A renormalized lower bound for a spin-½ chain with XZ, ZX, YY, X and Z terms

Each site n ∈ ℤ has a spin ½, with Pauli matrices Xₙ, Yₙ, Zₙ, and

H = Σₙ [XₙZₙ₊₁ + ZₙXₙ₊₁ + 0.5 YₙYₙ₊₁ − Xₙ − Zₙ].

Bound the ground-state energy per site, e, by consistent marginals that a matrix-product tensor compresses.

Bounds are rounded outwards (lower ones down, upper ones up). Gaps come from the printed numbers.

Take the matrix-product state with A(↑) = [[30, 3], [−3, −5]] and A(↓) = [[−7, 9], [−9, 11]]. On the entries 11, 12, 22 of a symmetric M, its transfer map M → ΣAMAᵀ is [[949, 54, 90], [−27, −317, 84], [90, −168, 146]], with leading eigenvalue 958.49. Contracting with the left and right fixed points [[0.898, 0.012], [0.012, 0.102]] and [[0.898, −0.012], [−0.012, 0.102]] (shown rounded) gives ⟨XₙZₙ₊₁⟩ = −0.4739, ⟨ZₙXₙ₊₁⟩ = −0.4739, ⟨YₙYₙ₊₁⟩ = 0.1761, ⟨Xₙ⟩ = −0.4358 and ⟨Zₙ⟩ = 0.8494, so e ≤ −1.2733. Bond dimension χ = 16 gives e ≤ −1.274076. The best product state found has −1.250000, which puts the correlation energy at about 0.024076. Gaps to −1.274076, in brackets below, are fractions of that.

Minimizing the energy over density matrices of a window whose left and right marginals agree gives e ≥ −1.50001 on 2 sites (938%), −1.338 on 3 (266%), −1.287 on 4 (54%), −1.2829 on 5 (37%), −1.2794 on 6 (22%) and −1.2754 on 7 (5.5%), the last in 2 s.

Beyond six sites, keep only ω = (1⊗W⊗1)ρ(1⊗W⊗1)ᵀ, of side 4χ², where W sends the inner spins to the product of their matrices: ↑↑ → [[891, 75], [−75, 16]], ↑↓ → [[−237, 303], [66, −82]], ↓↑ → [[−237, −66], [−303, −82]], ↓↓ → [[−32, 36], [−36, 40]], and so on. If R and L multiply in one more spin's matrix on the right and on the left, the next length's ω′ ⪰ 0 has tr_right ω′ = (1⊗R)ω(1⊗R)ᵀ and tr_left ω′ = (L⊗1)ω(L⊗1)ᵀ. The true state meets all these conditions whatever the tensor, so each entry below is a lower bound on e. A column ends when it stalls, closes the gap or grows costly.

sites | side of ρ | the tensor above | a χ = 3 tensor with energy −1.274052 | a χ = 4 tensor with energy −1.274068
8 | 256 | −1.2754 (5.5%), 0.2 s | −1.2754 (5.5%), 0.4 s | −1.2754 (5.5%), 2 s
12 | 4096 | −1.27505 (4.0%), 0.2 s | −1.27426 (0.76%), 1 s | −1.27420 (0.52%), 9 s
16 | 65536 | −1.27505 (4.0%), 0.3 s | −1.27418 (0.43%), 2 s | −1.274096 (0.083%), 17 s
24 | 2²⁴ | not run | −1.274176 (0.42%), 3 s | −1.274090 (0.058%), 33 s

Compression leaves a gap of 0.000014 at best in this table, 95 times smaller than the 0.001324 of seven full sites. A random χ = 2 tensor gives −1.2766 (10%) on 12 sites. Altogether −1.274090 ≤ e ≤ −1.274076. The lower bound comes from the table's entry for 24 sites and χ = 4, and the upper from the state with χ = 16, by separate certificates that are not printed.

uncertified mean | optimum on 24 sites, χ = 4 | a trial state of large χ
XₙZₙ₊₁ | −0.4764 | −0.4764
ZₙXₙ₊₁ | −0.4764 | −0.4764
YₙYₙ₊₁ | 0.1746 | 0.1744
Xₙ | 0.5618 | 0.8468
Zₙ | −0.1533 | −0.4383